Eight spin-½ fermions on Haldane's sphere at 2l = 12 with Gaussian repulsion, total spin 0

N = 8 spin-½ fermions share the 13 orbitals of one Landau level on a sphere, a finite shell with l = 6. That is the value 2l = 2 N − 4 of the Haldane–Rezayi ν = 1/2 state. With n_m the number of pairs of angular momentum 2l − m (spin triplets for odd m, singlets otherwise), and Haldane's pseudopotentials V_m as coefficients,
H = 0.37 n₀ + 0.138 n₁ + 0.052 n₂ + 0.02 n₃ + 0.008 n₄ + 0.003 n₅ + 0.001 n₆ + 0.001 n₇.
These are the rounded values for exp(−r²/2) in the n = 0 Landau level, with r the chord in magnetic lengths ℓ and radius √6. There is no neutralizing background. Bound the lowest energy E with total spin S = 0.

Bounds are rounded outwards (lower ones down, upper ones up), and the certificate's constant down. Gaps come from the printed numbers.

The 13 numbers n_m ≥ 0 sum to 28, of which S(S + 1)/2 + 3N(N − 2)/8 = 18 are triplets. Spread evenly over the pair states they give 1.986, the mean energy of all 143,143 states with S = S_z = 0. The best S = 0 vector in 21,773 occupation states (4 s) gives E ≤ 0.919. Gaps to the upper bound are given as shares of the 1.067 gained below that mean.

Minimizing ⟨H⟩ over mean n_m, under conditions that every state obeys, bounds E from below. The rank-k density multipole has the square G_k = 8 + 2 Σ R_k(m) n_m ≥ 0, where the 6j symbol in R_k(m) = 13(−1)^m{6 6 12−m; 6 6 k} makes it a polynomial in x = (12 − m)(13 − m)/84 − 1: R₁ = x, R₂ = (84 x² + x − 28)/55. The spin density gives G′_k = 24 + 2 (Σ_triplet − 3 Σ_singlet) R_k n_m ≥ 0.
With G₁ alone, the minimum 0.278 has n₃ = 144/17, n₄ = 10 and n₅ = 162/17, where R₁ ≈ 0.071, −0.143, −0.333 and G₁ = 0.
With G₁ and G₂ alone, the minimum 0.542 has n₂ = 66/19, n₃ = 18, n₄ = 11/57 and n₁₂ = 19/3, where R₂ ≈ −0.357, −0.500, −0.481, 1.000 and G₁ = G₂ = 0.
With G₁, …, G₃ alone, the minimum 0.709 has n₁ ≈ 0.336, n₂ = 10, n₃ ≈ 6.78, n₇ ≈ 7.27 and n₉ ≈ 3.61, where R₃ ≈ −0.393, −0.429, −0.143, 0.325, −0.269 and G₁ = G₂ = G₃ = 0.
Each row gives the bound, and the multipole that its minimum violates most (relative to its constant term), both from unrounded n_m.
conditions | E ≥ | gap | worst multipole | time
G_k, k ≤ 1 | 0.278 | 60% | G₂ = −17 | <1 ms
G_k, k ≤ 2 | 0.542 | 35% | G₇ = −17 | 1 ms
G_k, k ≤ 3 | 0.709 | 20% | G′₁ = −8.8 | 2 ms
G_k, k ≤ 4 | 0.709 | 20% | G′₁ = −8.8 | 2 ms
G_k, k ≤ 5 | 0.709 | 20% | G′₁ = −8.8 | 2 ms
G_k, k ≤ 6 | 0.709 | 20% | G′₁ = −8.8 | 2 ms
G_k, k ≤ 8 | 0.709 | 20% | G′₁ = −8.8 | 3 ms
G_k, k ≤ 10 | 0.709 | 20% | G′₁ = −8.8 | 4 ms
G_k, k ≤ 12 | 0.709 | 20% | G′₁ = −8.8 | 5 ms
all G_k, G′_k | 0.715 | 19% | all ≥ 0 | 10 ms
Onsager's choice, subtracting the potential's own multipole expansion, gives 0.539 (gap 36%).

A rounded certificate for the full linear program subtracts
0.0723 G₁ + 0.0547 G₂ + 0.0182 G₃ + 0.0002 G′₁ + 0.0013 G′₆ + 0.0046 (triplets − 18)
from H, leaving the constant −1.11480 and pair energies ≥ 0.06514. So E ≥ 28·0.06514 − 1.11480 ≥ 0.709. The best trial state's excess of 0.210 over that sits, by unrounded values, in G₃ (27%), G₂ (25%), G₁ (16%), n₅ (8%), G′₆ (7%) and n₄ (7%), with the other 10% in smaller terms. The unrounded certificate, which isn't printed, proves the stronger 0.715.

For cubic O, O†O + OO† has no three-body part, so it constrains the n_m too. Its positivity for O = a†a†a† (T1: 30 blocks up to 4×4, 40 ms) leaves the bound as it is. Adding O = a†a†a (T2: 36 blocks up to 13×13, 0.1 s) gives 0.824 (gap 8.9%). In all, 0.824 ≤ E ≤ 0.919, with the lower bound from the run with T2, whose own certificate isn't printed.

The mean n_m for m ≤ 9 at each optimum, and the structure factor from all the unrounded n_m (uncertified):
m | x | spread evenly | linear program | + T1, T2 | best trial
0 | 0.86 | 2.75 | 0 | 0.00 | 0.02
1 | 0.57 | 5.31 | 0.64 | 2.70 | 3.67
2 | 0.31 | 2.31 | 8.98 | 5.90 | 5.48
3 | 0.07 | 4.38 | 7.72 | 5.81 | 4.27
4 | −0.14 | 1.87 | 0 | 1.97 | 2.15
5 | −0.33 | 3.46 | 0 | 2.90 | 3.96
6 | −0.50 | 1.43 | 0 | 0.84 | 1.03
7 | −0.64 | 2.54 | 6.30 | 3.25 | 3.21
8 | −0.76 | 0.99 | 1.02 | 0.80 | 0.74
9 | −0.86 | 1.62 | 3.33 | 2.52 | 2.04
G_k/8 for k = 1, …, 12, linear program: 0, 0, 0, 0.69, 2.91, 1.39, 0.58, 0.90, 1.02, 0.76, 0.21, 0.58.
+ T1, T2: 0.00, 0.06, 0.23, 1.03, 1.54, 1.09, 0.95, 0.87, 0.86, 0.81, 0.64, 0.63.
Best trial: 0.06, 0.12, 0.38, 0.84, 1.13, 1.16, 1.08, 0.97, 0.84, 0.73, 0.66, 0.68.

The same conditions, spin by spin:
S | E ≥ | E ≤
0 | 0.824 | 0.919
1 | 0.827 | 0.913
2 | 0.835 | 0.926
3 | 0.850 | 0.939
4 | 0.894 | 0.944
No spin is excluded for the ground state. A Zeeman term −B S_z forces S = 4 when B > 0.094.